Contact forces on a line: energy bounds for AAABBB with masses 3 : 1

Particles on a continuous line, at zero total momentum, have H = Σpᵢ²/2mᵢ − Σgᵢⱼ δ(xᵢ − xⱼ), with ħ = 1, masses m_A = 3 and m_B = 1, and couplings g_AA = 0, g_AB = 1 and g_BB = 2. Like particles are bosons. Bound the bottom E of the spectrum of AAABBB, and test its stability.

Bounds given as decimals are rounded outwards (lower ones down, upper ones up), and decimal values of ε down. Percentages come from the printed numbers.

Pairs. If the kinetic energy is shared out as Σaᵢⱼpᵢⱼ², with pᵢⱼ conjugate to xᵢ − xⱼ, each attractive pair contributes at least −g²/4a. With μ the reduced mass, the naive a = 1/(10μ) drops the pairs' overall motion, and Hall and Post's a = (mᵢ + mⱼ)/(2μΣm) does not. Their optimized version also mixes spectators' momenta into each pᵢⱼ (particles are numbered alphabetically). Percentages are gaps to the best upper bound, relative to its size.
The attractive pairs AB and BB get a = (2/15, 1/5) and E ≥ 9 × (−15/8) + 3 × (−5) = −255/8 (140%), or a = (2/9, 1/6) and E ≥ 9 × (−9/8) + 3 × (−6) = −225/8 (112%). With p₁₄ = (p₁ − p₄)/2 + (1/402)(p₂ + p₃ + p₅ + p₆) and p₄₅ = (p₄ − p₅)/2, the shares can be a = (0.22222, 0.44222), rounded down, and E ≥ −16.91 (27%).

Orderings. Cut space into the orderings of the particles, and split each contact's g into shares y and y′ for the two orderings that meet there. In one ordering, give the particles numbers u that step up by y from left to right. Completing the squares |∂ᵢΨ + 2mᵢuᵢΨ|², with Σmu shifted to 0, absorbs those shares and leaves the energy ε = −2[Σmu² − (Σmu)²/Σm], so E ≥ min ε. One choice is y = g/2. Another is Barta's, 2mᵢuᵢ = −∂ᵢ ln ψ for ψ = exp(−Σκᵢⱼ|xᵢ − xⱼ|) with κ = μg, and then ε is ψ's local energy. Mirror images are counted together.
Here κ = 0 (AA), 3/4 (AB) and 1 (BB).
ordering | ε for y = g/2 | 2mu from ψ | its ε
AAABBB | −113/8 | −9/4, −9/4, −9/4, 1/4, 9/4, 17/4 | −113/8
AABABB | −113/8 | −9/4, −9/4, −5/4, −3/4, 9/4, 17/4 | −113/8
AABBAB | −185/8 | −9/4, −9/4, −5/4, 3/4, 3/4, 17/4 | −95/8
AABBBA | −329/8 | −9/4, −9/4, −5/4, 3/4, 11/4, 9/4 | −59/8
ABAABB | −89/8 | −9/4, −11/4, −3/4, −3/4, 9/4, 17/4 | −131/8
ABABAB | −137/8 | −9/4, −11/4, −3/4, 3/4, 3/4, 17/4 | −113/8
ABABBA | −257/8 | −9/4, −11/4, −3/4, 3/4, 11/4, 9/4 | −77/8
ABBAAB | −161/8 | −9/4, −11/4, −3/4, 3/4, 3/4, 17/4 | −113/8
BAAABB | −41/8 | −17/4, −3/4, −3/4, −3/4, 9/4, 17/4 | −167/8
BAABAB | −65/8 | −17/4, −3/4, −3/4, 3/4, 3/4, 17/4 | −149/8
Halving is limited by AABBBA, where u = (0, 0, 1/2, 3/2, 5/2, 3) and E ≥ −2[143/4 − (27/2)²/12] = −329/8 (210%). Barta's choice is limited by BAAABB, and gives E ≥ −167/8 (57%).

Best shares. Maximizing min ε, with y + y′ ≥ g at each contact, is a convex problem, whose solution is rounded here. The last column compares its multipliers with the orderings' probabilities in the best one-term trial state, each rounded so that they add up to 1.
ordering | y | ε | probability
AAABBB | 0, 0, 0.46, 1, 1 | −13.60 | 0.105 / 0.098
AABABB | 0, −0.01, 0.54, 0.98, 1 | −13.62 | 0.105 / 0.100
AABBAB | 0, −0.02, 1, 0.02, 1.52 | −13.63 | 0.097 / 0.103
AABBBA | 0, −0.02, 1, 1, −0.52 | −13.63 | 0.075 / 0.115
ABAABB | −0.46, 1.01, 0, 0.98, 1 | −13.61 | 0.107 / 0.096
ABABAB | −0.49, 1.02, 0.49, 0.02, 1.51 | −13.63 | 0.101 / 0.100
ABABBA | −0.5, 1.02, 0.5, 1, −0.51 | −13.64 | 0.081 / 0.111
ABBAAB | −0.5, 1, 0.51, 0, 1.5 | −13.61 | 0.097 / 0.100
BAAABB | 1.46, 0, 0, 0.98, 1 | −13.65 | 0.116 / 0.087
BAABAB | 1.49, 0, 0.5, 0.02, 1.5 | −13.61 | 0.116 / 0.090
So E ≥ −13.65, and with six decimals in y, E ≥ −13.62 (2.6%, 0.08 s).

Upper bounds. The state exp(−Σ c × gap between neighbours) is continuous if each rate c depends only on the two groups that the gap separates, and an ordering then has weight Π1/c, as does its mirror image.
Barta's ψ has c = 9/4 (A|AABBB), 17/4 (B|AAABB), 9/2 (AA|ABBB), 5 (AB|AABB), 13/2 (BB|AAAB), 27/4 (AAA|BBB) and 23/4 (AAB|ABB), and the weighted mean of its ε gives E ≤ −12.36. Rates (3.5, 3.9, 5.7, 5.9, 6.1, 6.7, 6.6) give −13.17, and a sum of six such terms gives −13.27 (2.9 s).

Result. The same method bounds the fragments, whose energies are the break-up thresholds. For the whole cluster, −13.62 ≤ E ≤ −13.27. The thresholds obey E(AABBB) ≥ −10.06, E(ABBB) + E(AA) ≥ −6.82, E(AAABB) ≥ −5.73 and E(AABB) + E(AB) ≥ −4.30, and the rest are no lower than the last, so AAABBB is stable by at least 3.2.